Bounds on the spin states of a dimer of σ-, π- and δ-bonded ions with 11 electrons

The cluster has eight orbitals and 11 electrons, with model parameters in eV:
- ion A: orbitals σ, π, π′ and δ at ε = 0; U = 2, J = 0.3
- ion B: orbitals σ, π, π′ and δ at ε = −1; U = 2, J = 0.3
Each atom has Σ εᵢnᵢ + U Σ nᵢ↑nᵢ↓, plus Kanamori's (U − 5J/2)nᵢnⱼ − 2J Sᵢ·Sⱼ + J(c†ᵢ↑c†ᵢ↓cⱼ↓cⱼ↑ + h.c.) for each pair of its orbitals. The hopping −t Σσ (c†ᵢσ cⱼσ + h.c.) has t = 2 for A(σ)–B(σ); t = 1 for A(π)–B(π) and A(π′)–B(π′); t = 0.25 for A(δ)–B(δ).

E(S) is this finite model's lowest energy with total spin S, measured from 26.9 eV, the rounded minimum without hopping. Which spin is lowest, and how much of the Hilbert space does a proof need?

Bounds are rounded outwards (lower ones down, upper ones up, after a tiny safety margin that can shift even round values). Unless stated otherwise, differences and percentages come from the printed numbers.

Write n(s) for an atom with n electrons and spin s. The atomic multiplets used below are
- A: 4(2) at 6.6; 4(1) at 7.8 and 8.4; 4(0) at 9; 5(3/2) at 12.8; 5(1/2) at 13.7 and 14.6; 6(1) at 20.1; 6(0) at 20.7
- B: 5(3/2) at 7.8; 5(1/2) at 8.7; 6(1) at 14.1; 6(0) at 14.7; 7(1/2) at 21.5

Sort the states of spin S into classes by the multiplet on each atom. If a state's parts have lengths xₖ, then ⟨H⟩ ≥ Σ fₖxₖ² − 2Σ τₖₗxₖxₗ, where fₖ is class k's atomic energy and τₖₗ, for l < k, is the norm of the hopping between two classes. So this comparison matrix's lowest eigenvalue bounds E(S) from below. H also conserves the parity of the electron count in each of {A(σ), B(σ)}, {A(π), B(π)}, {A(π′), B(π′)} and {A(δ), B(δ)}, so each parity sector can have its own matrix, and E(S) is at least the least of their bounds. Numerically a lowest state lies in (even, odd, even, even) for S = 1/2, (even, odd, odd, odd) for S = 3/2 and (odd, odd, odd, even) for S = 5/2. There the matrix has 28 classes for S = 1/2, 18 classes for S = 3/2 and four classes for S = 5/2, of which the table lists the main ones.

class | A B | f | τ to earlier rows, S = 1/2 | τ to earlier rows, S = 3/2 | τ to earlier rows, S = 5/2 | x² at the bound, S = 1/2 | true weight
1 | 5(3/2) 6(1) | 0 | – | – | – | 0.073 | 0.168
2 | 5(3/2) 6(0) | 0.6 | no such state | – | no such state | – | –
3 | 5(1/2) 6(1) | 0.9 | – | – | no such state | 0.133 | 0.143
4 | 6(1) 5(3/2) | 1 | 0.333 to 1, 2.31 to 3 | 1.03 to 1, 1.83 to 3 | 2.73 to 1 | 0.047 | 0.082
5 | 4(2) 7(1/2) | 1.2 | no such state | 0.879 to 1, 2.24 to 2 | 2.45 to 1 | – | –
6 | 5(1/2) 6(0) | 1.5 | – | no such state | no such state | 0.117 | 0.113
7 | 6(0) 5(3/2) | 1.6 | no such state | 2.04 to 3 | no such state | – | –
8 | 5(1/2) 6(1) | 1.8 | 1.56 to 4 | 1.05 to 4, 1.00 to 7 | no such state | 0.047 | 0.028
9 | 6(1) 5(1/2) | 1.9 | 2.31 to 1, 0.797 to 3, 2.18 to 6, 0.578 to 8 | 1.83 to 1, 2.04 to 2, 1.63 to 3, 1.16 to 8 | no such state | 0.100 | 0.111
10 | 4(1) 7(1/2) | 2.4 | 1.84 to 1, 0.820 to 3, 2.35 to 6 | 1.58 to 1, 1.65 to 2, 2.04 to 3 | no such state | 0.044 | 0.064
11 | 5(1/2) 6(0) | 2.4 | 1.71 to 9 | no such state | no such state | 0.046 | 0.017
12 | 6(0) 5(1/2) | 2.5 | 2.18 to 3, 1.73 to 6, 1.23 to 8, 1.01 to 11 | no such state | no such state | 0.078 | 0.067
13 | 4(1) 7(1/2) | 3 | 1.91 to 1, 0.708 to 3, 1.50 to 6, 0.408 to 8, 1.90 to 11 | 1.29 to 1, 1.22 to 2, 1.42 to 3, 1.26 to 8 | no such state | 0.049 | 0.046
14 | 4(0) 7(1/2) | 3.6 | 2.10 to 3, 1.23 to 6, 1.90 to 8, 1.28 to 11 | no such state | no such state | 0.042 | 0.022
the rest | … | … | … | … | … | 0.224 | 0.139

With their entries unrounded, the whole matrices' lowest eigenvalues are at least −7.130, −5.638 and −3.386. Next, keep all states below a cut in f. Alone they give an upper bound. Keeping their coupling to the rest, whose own block is replaced by floors from its comparison matrix, gives a lower bound. For S = 1/2 the cuts keep 120, 664, 864 and 988 of 1008 states. The last row is a verified diagonalization, and the others took 4.8 s in all.

method | E(1/2) | E(3/2) | E(5/2)
classes by charge alone | ≥ −5.743 | ≥ −5.474 | ≥ −3.386
classes by multiplet | ≥ −8.023 | ≥ −6.909 | ≥ −3.386
classes by multiplet and parity | ≥ −7.130 | ≥ −5.993 | ≥ −3.386
cut at 1 eV | [−7.130, 0.001] | [−5.993, 0.001] | [−3.386, 0.001]
cut at 3 eV | [−5.202, −3.360] | [−4.660, −3.709] | [−3.242, −3.068]
cut at 6 eV | [−4.761, −4.269] | [−4.477, −4.203] | [−3.242, −3.241]
cut at 10 eV | [−4.689, −4.667] | [−4.475, −4.466] | [−3.242, −3.241]
all states | [−4.6882, −4.6881] | [−4.4745, −4.4744] | [−3.2417, −3.2416]

For S = 1/2 the multiplet bound in the sector shown misses the last row's upper end by 2.4419 eV, or 52% of |E(1/2)|, which measures the gain from hopping. Making the true state's couplings between classes all negative accounts for 8% of the unrounded slack; that part is interference around loops of classes. Finer classes needn't help: for S = 1/2 and 3/2, splitting the charge classes by multiplet lowers the bound. The ground state is a doublet, and the quartet is 213.6 to 213.8 meV higher. Given its upper bound, the rows down to the cut at 3 eV already exclude the other spins shown. Successive intervals from S = 1/2 are in the ratio 1 : 5.77, where a Heisenberg coupling gives 1 : 5/3 and pure double exchange gives equal ones.

With every hopping scaled, the bound by multiplet and parity and a numerical eigenvector give these brackets.

factor | E(1/2) | E(3/2) | E(5/2) | width/|E(1/2)|
0.25 | [−0.584, −0.405] | [−0.659, −0.421] | [−0.537, −0.512] | 44%
0.5 | [−2.537, −1.578] | [−2.296, −1.623] | [−1.432, −1.370] | 61%
1.5 | [−11.892, −8.011] | [−9.819, −7.461] | [−5.405, −5.174] | 48%
2 | [−16.708, −11.404] | [−13.689, −10.497] | [−7.449, −7.133] | 47%